Casimir bounds for spins 3/2 on an icosahedron

All 12 sites have spin s = 3/2. H = Σ J Sᵢ·Sⱼ over 30 bonds:
J = 1 on the path 1–2–…–12, 1–3, 1–6, 1–10, 1–12, 2–4, 2–9, 2–10, 3–5, 3–6, 4–8, 4–9, 5–7, 5–8, 6–12, 7–11, 7–12, 8–11, 9–11, 10–12
Bound E₀, the lowest of its 1.7×10⁷ energies, by splitting H into solvable pieces.

Bounds are rounded outwards (lower ones down, upper ones up). Gaps, the slack and its shares come from the printed numbers.

If H is a sum of pieces, E₀ is at least the sum of their lowest eigenvalues. S(A) sums the spins on the sites A, so S(A)² = Σ s(s+1) + 2Σ Sᵢ·Sⱼ. Two such spins of sizes a and b, coupled to c (written a ⊗ b → c), have S(A)·S(B) = [c(c+1) − a(a+1) − b(b+1)]/2. Images are under the 120 symmetries generated by (1 2)(4 6)(7 8)(9 12), (3 10)(4 9)(5 11)(6 12) and (2 3)(5 9)(6 10)(7 11).

Minimizing each bond, E₀ ≥ −30×(3/2)×(3/2 + 1) = −112.5. That would need S₁·S(2,3,6,10,12) = −5×3.75 = −18.75, below its minimum −12.75.

A star is a site with some of its neighbours. A linear program shares the couplings among stars:
  0.5 S₁·S(2,3,6,10,12) ≥ −0.5×(3/2)×(15/2 + 1) = −6.375 [12 images]
Pairs in several pieces get their full J: 2×0.5 = 1 on 1–2 (and pairs equivalent by symmetry). So E₀ ≥ −12×6.375 = −76.5. No weights do better: ⟨Sᵢ·Sⱼ⟩ = −2.55 on 1–2 (and images) obeys all such inequalities at this energy. But it makes S(1,2,3)² = 11.25 + 2×(−3×2.55) = −4.05, below its minimum 0.75.

Adding triangles:
  0.25 S(1,2,3)² ≥ 0.25×(1/2)×(3/2) = 0.1875 [20 images]
Pairs in several pieces get their full J: 2×0.5 = 1 on 1–2 (and pairs equivalent by symmetry). Subtract the squares' s(s+1) terms, 15×3.75 = 56.25. So E₀ ≥ 20×0.1875 − 56.25 = −52.5. Bicliques such as S(1,2)·S(3,10) gain nothing.

S(A)², S(B)² and S(A)·S(B) commute, so mixed pieces are solvable too, bonded or not:
  (25/76) S₁·S(2,3,6,10,12) + (25/456) S(2,3,6,10,12)² is least at 3/2 ⊗ 9/2 → 3: (25/76)×(−33/4) + (25/456)×(99/4) = −825/608 [12 images]
  −(7/456) S₁·S(2,4,5,7,9) + (1/304) S(2,4,5,7,9)² is least at 3/2 ⊗ 7/2 → 5: −(7/456)×(21/4) + (1/304)×(63/4) = −35/1216 [120 images]
  −(1/76) S(1,2,3)·S(5,7,8) + (5/912) S(1,2,3)² + (5/912) S(5,7,8)² is least at 9/2 ⊗ 9/2 → 9: −(1/76)×(81/4) + (5/912)×(99/4) + (5/912)×(99/4) = 3/608 [30 images]
Pairs in several pieces get their full J: 2×25/76 + 2×25/228 + 6×5/456 + 20×1/152 − 1/76 − 4×7/456 = 1 on 1–2; 2×25/228 + 16×1/152 − 6×1/76 − 16×7/456 = 0 on 1–4; 20×1/152 − 10×1/76 = 0 on 1–8 (and pairs equivalent by symmetry). Subtract the squares' s(s+1) terms, (25/4)×(15/4) = 375/16. So E₀ ≥ −12×825/608 − 120×35/1216 + 30×3/608 − 375/16 = −1635/38.

Any state's mean energy bounds E₀ from above. A collinear state with 2, 3, 6, 7, 8, 10 down frustrates 1–12, 2–3, 2–10, 3–6, 4–5, 4–9, 6–7, 7–8, 9–11, 11–12 and gives −20×2.25 + 10×2.25 = −22.5. In a coupled state Sᵢ acts as gᵢS(A) (projection theorem), with g = 1 at first. Joining A to B adds the energy K times the product S(A)·S(B), where K = Σ J gᵢgⱼ over the bonds between them:
  Align S(1,9) to 3: g = 1/2.
  Align S(4,6) to 3: g = 1/2.
  Align S(8,12) to 3: g = 1/2.
  S(1,9) with S₁₀, 3 ⊗ 3/2 → 3/2: product (3.75 − 12 − 3.75)/2 = −6, K = 2×1×(1/2) = 1, energy −6; g scales by (12 − 6)/3.75 = 8/5 and −3/5.
  S(8,12) with S₁₁, 3 ⊗ 3/2 → 3/2: product (3.75 − 12 − 3.75)/2 = −6, K = 2×1×(1/2) = 1, energy −6; g scales by (12 − 6)/3.75 = 8/5 and −3/5.
  S(1,9,10) with S₃, 3/2 ⊗ 3/2 → 3: product (12 − 3.75 − 3.75)/2 = 2.25, K = 1×(4/5) = 0.8, energy 1.8; g scales by 1/2 and 1/2.
  S₅ with S(8,11,12), 3/2 ⊗ 3/2 → 3: product (12 − 3.75 − 3.75)/2 = 2.25, K = 1×(4/5) = 0.8, energy 1.8; g scales by 1/2 and 1/2.
  S(1,3,9,10) with S₂, 3 ⊗ 3/2 → 3/2: product (3.75 − 12 − 3.75)/2 = −6, K = 2×1×(2/5) + 1×(1/2) + 1×(−3/10) = 1, energy −6; g scales by (12 − 6)/3.75 = 8/5 and −3/5.
  S(5,8,11,12) with S₇, 3 ⊗ 3/2 → 3/2: product (3.75 − 12 − 3.75)/2 = −6, K = 1×(1/2) + 2×1×(2/5) + 1×(−3/10) = 1, energy −6; g scales by (12 − 6)/3.75 = 8/5 and −3/5.
  S(1,2,3,9,10) with S(4,6), 3/2 ⊗ 3 → 3/2: product (3.75 − 3.75 − 12)/2 = −6, K = 2×1×(1/2)×(16/25) + 1×(−3/5)×(1/2) + 2×1×(1/2)×(4/5) = 1.14, energy −6.84; g scales by (3.75 − 6)/3.75 = −3/5 and 8/5.
  S(1,2,3,4,6,9,10) with S(5,7,8,11,12), 3/2 ⊗ 3/2 → 0: product (0 − 3.75 − 3.75)/2 = −3.75, K = 3684/3125, energy −4.4208.
So E₀ ≤ −4×6 + 2×1.8 − 6.84 − 4.4208 = −31.6608, with S = 0.

method | certified E₀ | relative gap to −37.672
30 bonds | ≥ −112.500 | 199%
+ 312 stars | ≥ −76.500 | 103%
+ 20 triangles | ≥ −52.500 | 39%
+ 30 bicliques | ≥ −52.500 | 39%
162 pieces as above | ≥ −43.027 | 14%
SDP, ⟨O†O⟩ ≥ 0 for O linear in the spins (3 moments, <0.1 s) | ≥ −50.312 | 34%
SDP, O quadratic (39 moments, 0.1 s) | ≥ −39.653 | 5.3%
collinear | ≤ −22.500 | 40%
coupled | ≤ −31.660 | 16%
matrix-product state (80 multiplets kept, S = 0, 4 s) | ≤ −37.672 | 0

Uncertified ⟨Sᵢ·Sⱼ⟩, averaged over images, in the matrix-product state (coupled state in brackets): −1.26 (−1.06) on 1–2. The last split's slack, −37.672 + 43.027 = 5.355, divides among its pieces by how far their means in that state (from unrounded correlations) exceed their minima:
piece | mean | minimum | share with images
−(7/456) S₁·S(2,4,5,7,9) + (1/304) S(2,4,5,7,9)² | −0.0054 | −35/1216 | 52%
(25/76) S₁·S(2,3,6,10,12) + (25/456) S(2,3,6,10,12)² | −1.228 | −825/608 | 29%
−(1/76) S(1,2,3)·S(5,7,8) + (5/912) S(1,2,3)² + (5/912) S(5,7,8)² | 0.0385 | 3/608 | 19%